Testing a local energy checked on a grid for a well between two plateaus

(a) A particle on the line has H = −d²/dx² + V with V = −(1/4) tanh⁴x + 12 tanh²x − 4 tanh x (ħ²/2m = 1). E₀ is its lowest energy. Put t = tanh x ∈ (−1, 1), so that t′ = 1 − t² and V = −t⁴/4 + 12t² − 4t, which tends to 63/4 on the left and 31/4 on the right. Let C be the least value of Hξ/ξ at t = −1/2, 0 and 1/2, where ξ > 0 has −ξ′/ξ = 3t − 2/3. Prove or refute the claim E₀ ≥ C.
(b) A particle on the line has H = −d²/dx² + V with V = −(1/4) tanh⁴x + 20 tanh²x − 4 tanh x (ħ²/2m = 1). Put t = tanh x ∈ (−1, 1), so that t′ = 1 − t² and V = −t⁴/4 + 20t² − 4t, which tends to 95/4 on the left and 63/4 on the right. Let C be the least value of Hξ/ξ at t = −1/2, 0 and 1/2, where ξ > 0 has −ξ′/ξ = 4t − 1/2. The rest is as in (a).

Bounds are rounded outwards (lower ones down, upper ones up), and in the proof C is rounded towards E₀. Gaps and percentages come from the rounded numbers as printed.

(a) The local energy is −t⁴/4 + 12t² − 4t + (3 − 3t²) − (9t² − 4t + 4/9) = 23/9 − t⁴/4, with the values
  t = −1/2: −1/64 + 23/9 = 1463/576
  t = 0: 23/9
  t = 1/2: −1/64 + 23/9 = 1463/576
so C = 1463/576 > 2.53993. But as t → 1 it tends to −1/4 + 23/9 = 83/36, which is lower, so Barta's inequality with ξ does not give C.

Take ψ = φ = e^(2x/3) sech³x, so that ψ′/φ = 2/3 − 3t. Averaging over the normalized φ², (n + 6)⟨tⁿ⁺¹⟩ = n⟨tⁿ⁻¹⟩ + (4/3)⟨tⁿ⟩, so ⟨t⟩ = 2/9, ⟨t²⟩ = 5/27 and ⟨t⁴⟩ = 163/2187. Then
  kinetic = ⟨9t² − 4t + 4/9⟩ = 5/3 − 8/9 + 4/9 = 11/9
  potential = ⟨−t⁴/4 + 12t² − 4t⟩ = −163/8748 + 20/9 − 8/9 = 11501/8748
and E₀ ≤ 11/9 + 11501/8748 = 22193/8748 < 2.53693. That is less than C, so the claim is false.

A valid lower bound. For real W(x), integrating ‖ψ′ + Wψ‖² by parts gives H = A†A + U, with A = d/dx + W and U = V + W′ − W². As A†A ≥ 0, E₀ ≥ inf U, and a number lies under U if the difference can be written with no negative term. With W = bt + a, U = −t⁴/4 + (−b² − b + 12)t² − (2ab + 4)t + b − a², and inf U is largest near a = −0.671 and b = 2.96. For W = 59t/20 − 33/50,
  W′ = 59/20 − 59t²/20 and W² = 3481t²/400 − 1947t/500 + 1089/2500
  U = −t⁴/4 + 139t²/400 − 53t/500 + 3143/1250
  U − 501/200 = −t⁴/4 + 139t²/400 − 53t/500 + 47/5000 = (1 − t)[(t − 1/6)²(t/4 + 86/285) + (3/95)(t − 11/180)²] + 9/10000 ≥ 0
so E₀ ≥ 501/200 = 2.505.

So 2.50500 ≤ E₀ ≤ 2.53693, a gap of 1.1% of the zero-point energy (2.87). Numerically (uncertified) E₀ ≈ 2.536709. On the same scale the lower bound misses it by 1.1%, and the upper by 0.0077%. C ≈ 2.539931 lies above the numerical E₀ by 0.11% of that scale.

(b) The local energy is −t⁴/4 + 20t² − 4t + (4 − 4t²) − (16t² − 4t + 1/4) = 15/4 − t⁴/4, with the values
  t = −1/2: −1/64 + 15/4 = 239/64
  t = 0: 15/4
  t = 1/2: −1/64 + 15/4 = 239/64
so C = 239/64 = 3.734375. But as t → 1 it tends to −1/4 + 15/4 = 7/2, which is lower, so Barta's inequality with ξ does not give C.

Let E₁ be the bottom of the rest of the spectrum. The Rosen–Morse potential V₀ = 20t² − 4t has levels eₙ = 20 − (4 − n)² − 4/(4 − n)² while 4 − n > √2, and a continuum from 16. Since
  V − V₀ + 1/4 = 1/4 − t⁴/4 = (1 − t²)(t²/4 + 1/4) ≥ 0
min–max gives E₁ ≥ 95/9 − 1/4 = 371/36 > 10. If E₁ ≥ ρ, then (H − E₀)(H − ρ) ≥ 0, so a state of mean energy η < ρ and variance σ² gives Temple's bounds η − σ²/(ρ − η) ≤ E₀ ≤ η.

For ψ = φ = e^(x/2) sech⁴x, (H − 15/4)ψ = −(t⁴/4)φ. Averaging over the normalized φ², (n + 8)⟨tⁿ⁺¹⟩ = n⟨tⁿ⁻¹⟩ + ⟨tⁿ⟩, so ⟨t⁴⟩ = 3/80 and ⟨t⁸⟩ = 1/128. Then
  (ψ, (H − 15/4)ψ) = ⟨−t⁴/4⟩ = −3/320
  ‖(H − 15/4)ψ‖² = ⟨t⁸/16⟩ = 1/2048
so η = 15/4 − 3/320 = 1197/320 and σ² = 1/2048 − (3/320)² = 41/102400. Thus E₀ ≥ 1197/320 − (41/102400)/(10 − 1197/320) > 3.740561. That exceeds C, so the claim is true here.

So 3.740561 ≤ E₀ ≤ 3.740625, a gap of 0.0016% of the zero-point energy (3.94). Numerically (uncertified) E₀ ≈ 3.7405835. On the same scale the lower bound misses it by 0.00057%, and the upper by 0.0011%. C = 3.734375 lies below the numerical E₀ by 0.16% of that scale.